Intermediate Hamiltonians for a spiked oscillator

In the continuum in three dimensions, H = −∇² + V(r) (ħ = 1, mass ½), with V(r) = r² + 100/r^(5/2). Bound the lowest level E with ℓ = 2 and with ℓ = 3, by splitting off a solvable harmonic Hamiltonian H₀ and projecting the rest on N functions. Errors, in brackets, are relative to the kinetic energy.

Bounds are rounded outwards (lower ones down, upper ones up). Errors come from the printed numbers.

Write H = H₀ + W with W > 0. By Cauchy–Schwarz, W ≥ Σ|i⟩(B⁻¹)ᵢⱼ⟨j| for any N functions, where Bᵢⱼ = ⟨i|1/W|j⟩. Bazley takes H₀'s lowest eigenstates, so the levels are bounded below by those of an N×N matrix, but capped at the first level of H₀ that is left out. Ritz's upper bound uses ⟨i|W|j⟩ in place of B⁻¹. Integrals and eigenvalues are enclosed in interval arithmetic, and errors are measured from the middle of a validated node count's interval. The tables give that matrix's lowest eigenvalue (the lower end of its enclosure), the cap, and the resulting bounds.

For ℓ = 2, 18.22121704 < E < 18.22121705, with a kinetic energy near 1.75, and the next level is between 22.418908 and 22.418909, with a kinetic energy near 3.83. The base potential r² leaves W = 100/r^(5/2). H₀'s levels begin 7, 11 and 15, and its first two reduced radial functions are r³e^(−r²/2) and (1 − 2r²/7)r³e^(−r²/2). In the first, ⟨1/W⟩ ≈ 0.0499081, whose inverse 20.0368 replaces ⟨W⟩ ≈ 34.0922. For N = 2, with normalized functions, B ≈ [[0.04990808, −0.03334624], [−0.03334624, 0.09001279]] and B⁻¹ ≈ [[26.6279, 9.86460], [9.86460, 14.7640]].
N | matrix's lowest | cap | lower | Ritz | lower, next level
1 | 27.037 | 11 | 11.00 (413%) | 41.1 (1310%) | 11.0 (298%)
2 | 19.077 | 15 | 15.00 (184%) | 21.57 (191%) | 15.00 (194%)
3 | 18.20096 | 19 | 18.200 (1.2%) | 18.49 (15%) | 19.00 (89%)
4 | 18.2211621 | 23 | 18.221162 (0.0031%) | 18.221269 (0.0030%) | 22.372 (1.2%)
6 | 18.22121298 | 31 | 18.2212129 (0.00024%) | 18.221229 (0.00068%) | 22.418862 (0.0012%)
The cap sets the lower bound on E at N = 1 and 2.

Lowering the base to r² − 6 makes W more nearly constant, but lowers the caps. In its lowest state, ⟨1/W⟩ ≈ 0.0357393, whose inverse 27.9804 replaces ⟨W⟩ ≈ 40.0922. For N = 2, with normalized functions, B ≈ [[0.0357393, −0.0175099], [−0.0175099, 0.0509228]] and B⁻¹ ≈ [[33.6491, 11.5703], [11.5703, 23.6160]].
N | matrix's lowest | cap | lower | Ritz | lower, next level
1 | 28.98 | 5 | 5.0 (755%) | 41.1 (1310%) | 5.0 (455%)
2 | 19.675 | 9 | 9.00 (527%) | 21.57 (191%) | 9.0 (350%)
3 | 18.2900 | 13 | 13.00 (298%) | 18.49 (15%) | 13.00 (246%)
4 | 18.22121990 | 17 | 17.00 (70%) | 18.221269 (0.0030%) | 17.00 (141%)
6 | 18.22121532 | 25 | 18.2212153 (0.00010%) | 18.221229 (0.00068%) | 22.418893 (0.00040%)
The cap sets the lower bound on E at N = 1, 2, 3 and 4.
The lowered base gives the better lower bound on E at N = 6.

For ℓ = 3, 18.87849730 < E < 18.87849732, with a kinetic energy near 2.37, and the next level is between 23.063374 and 23.063375, with a kinetic energy near 4.43. With the base r², H₀'s levels begin 9, 13 and 17, and its first two reduced radial functions are r⁴e^(−r²/2) and (1 − 2r²/9)r⁴e^(−r²/2). In the first, ⟨1/W⟩ ≈ 0.0677324, whose inverse 14.7640 replaces ⟨W⟩ ≈ 21.9164. For N = 2, with normalized functions, B ≈ [[0.06773239, −0.03991170], [−0.03991170, 0.1100651]] and B⁻¹ ≈ [[18.7759, 6.80851], [6.80851, 11.5544]].
N | matrix's lowest | cap | lower | Ritz | lower, next level
1 | 23.764 | 13 | 13.00 (248%) | 31.0 (511%) | 13.0 (227%)
2 | 19.169 | 17 | 17.00 (79%) | 20.48 (68%) | 17.00 (137%)
3 | 18.8647 | 21 | 18.864 (0.61%) | 18.942 (2.7%) | 21.00 (47%)
4 | 18.877932 | 25 | 18.87793 (0.024%) | 18.8796 (0.047%) | 23.019 (1.0%)
6 | 18.87849102 | 33 | 18.8784910 (0.00027%) | 18.8785021 (0.00020%) | 23.06318 (0.0044%)
The cap sets the lower bound on E at N = 1 and 2.

Lowering the base to r² − 6 makes W more nearly constant, but lowers the caps. In its lowest state, ⟨1/W⟩ ≈ 0.04509876, whose inverse 22.1736 replaces ⟨W⟩ ≈ 27.9164. For N = 2, with normalized functions, B ≈ [[0.0450988, −0.0181878], [−0.0181878, 0.0579934]] and B⁻¹ ≈ [[25.3841, 7.96092], [7.96092, 19.7400]].
N | matrix's lowest | cap | lower | Ritz | lower, next level
1 | 25.174 | 7 | 7.0 (501%) | 31.0 (511%) | 7.0 (363%)
2 | 19.559 | 11 | 11.00 (332%) | 20.48 (68%) | 11.0 (272%)
3 | 18.8907 | 15 | 15.00 (164%) | 18.942 (2.7%) | 15.00 (182%)
4 | 18.8784809 | 19 | 18.878480 (0.00073%) | 18.8796 (0.047%) | 19.00 (92%)
6 | 18.87849545 | 27 | 18.8784954 (0.000081%) | 18.8785021 (0.00020%) | 23.063336 (0.00087%)
The cap sets the lower bound on E at N = 1, 2 and 3.
The lowered base gives the better lower bound on E at N = 4 and 6.